Delsarte–Yudin bounds for 10 pure states on ℂP² with the flat-topped repulsion exp(−(r/0.7)⁴)

N = 10 pure states of a system with 3 levels act as classical particles. Unit vectors x and y have the distance r = √(1 − |⟨x,y⟩|²). The energy E sums exp(−(r/0.7)⁴) over all 45 pairs, and E₀ is its minimum. Particles may coincide.

Bounds are rounded outwards (lower ones down, upper ones up). Gaps and the slack on the trial come from the printed bounds.

Write exp(−(r/0.7)⁴) as f(t), with t = |⟨x,y⟩|². The zonal polynomials of ℂP² are P₁ = (3t − 1)/2, P₂ = (10t² − 8t + 1)/3, P₃ = (35t³ − 45t² + 15t − 1)/4, P₄ = (126t⁴ − 224t³ + 126t² − 24t + 1)/5, P₅ = (462t⁵ − 1050t⁴ + 840t³ − 280t² + 35t − 1)/6, … By the addition theorem, each structure factor S_k = 1 + (1/5) Σ_pairs P_k(t) is a sum of squares. For h = Σ c_k P_k,
E = 50 c₀ − 5 h(1) + Σ_pairs (f − h) + 5 Σ_(k≥1) c_k S_k,
so E₀ ≥ 50 c₀ − 5 h(1) if h ≤ f and c₁, c₂, … ≥ 0. Numerically f = 0.236 + 0.689 P₁ + 0.340 P₂ − 0.137 P₃ − 0.138 P₄ − 0.0113 P₅ + 0.0168 P₆ + … The negative P₃ term rules out h = f.

Linear programs find h, and interval arithmetic proves h ≤ f. The dual optimum (uncertified) gives a particle w partners at each contact point t, and its first negative S_k shows the least degree worth trying next.
degree | t (w) with w ≥ 0.01 | f(t) | lower bound | next S_k ≤ −0.002 (k ≤ 20) | seconds
1 | 0.259 (9) | 0.102 | 4.578 | S₂ = −0.21 | 0.05
2 | 0.25 (8.9), 1 (0.11) | 0.096, 1 | 4.824 | – | 0.04

The best of 300 descents has, numerically, 2 kinds of site (7 + 3). Its pairs lie at t = 0 (×3), 2/9 (×21), 1/3 (×21), where f = 0.01553, 0.08050, 0.1571. Its S_k start 0, 0.025, 1.7, 1.1, 0.52, 1.3. Its verified energy gives 4.824 ≤ E₀ ≤ 5.036. Relative to the upper bound, the gap is 9.1% at degree 1 and 4.2% at 2.

A short certificate is exactly
h = 0.196 + 0.56 P₁ + 0.24 P₂,
with h ≤ f proved on 10 subintervals. It has h(1) = 0.996 against f(1) = 1, so E₀ ≥ 4.820. Its slack on the trial is 0.216. From unrounded values, S₂ supplies 13.8% of that. The table shares out the rest, assigning the trial's pairs to the nearest local minimum of f − h.
t | P₁, P₂ | f | h | pairs | share of slack
0.25 | −0.125, −0.125 | 0.096 | 0.096 | 45 | 86.2%
1 | 1, 1 | 1.000 | 0.996 | 0 | 0%

The same h gives E₀ ≥ 0.098N² − 0.498N for every N.
N | lower | upper
8 | 2.288 | 2.565
9 | 3.45600 | 3.45819
10 | 4.820 | 5.036
11 | 6.380 | 6.776
12 | 8.136 | 8.669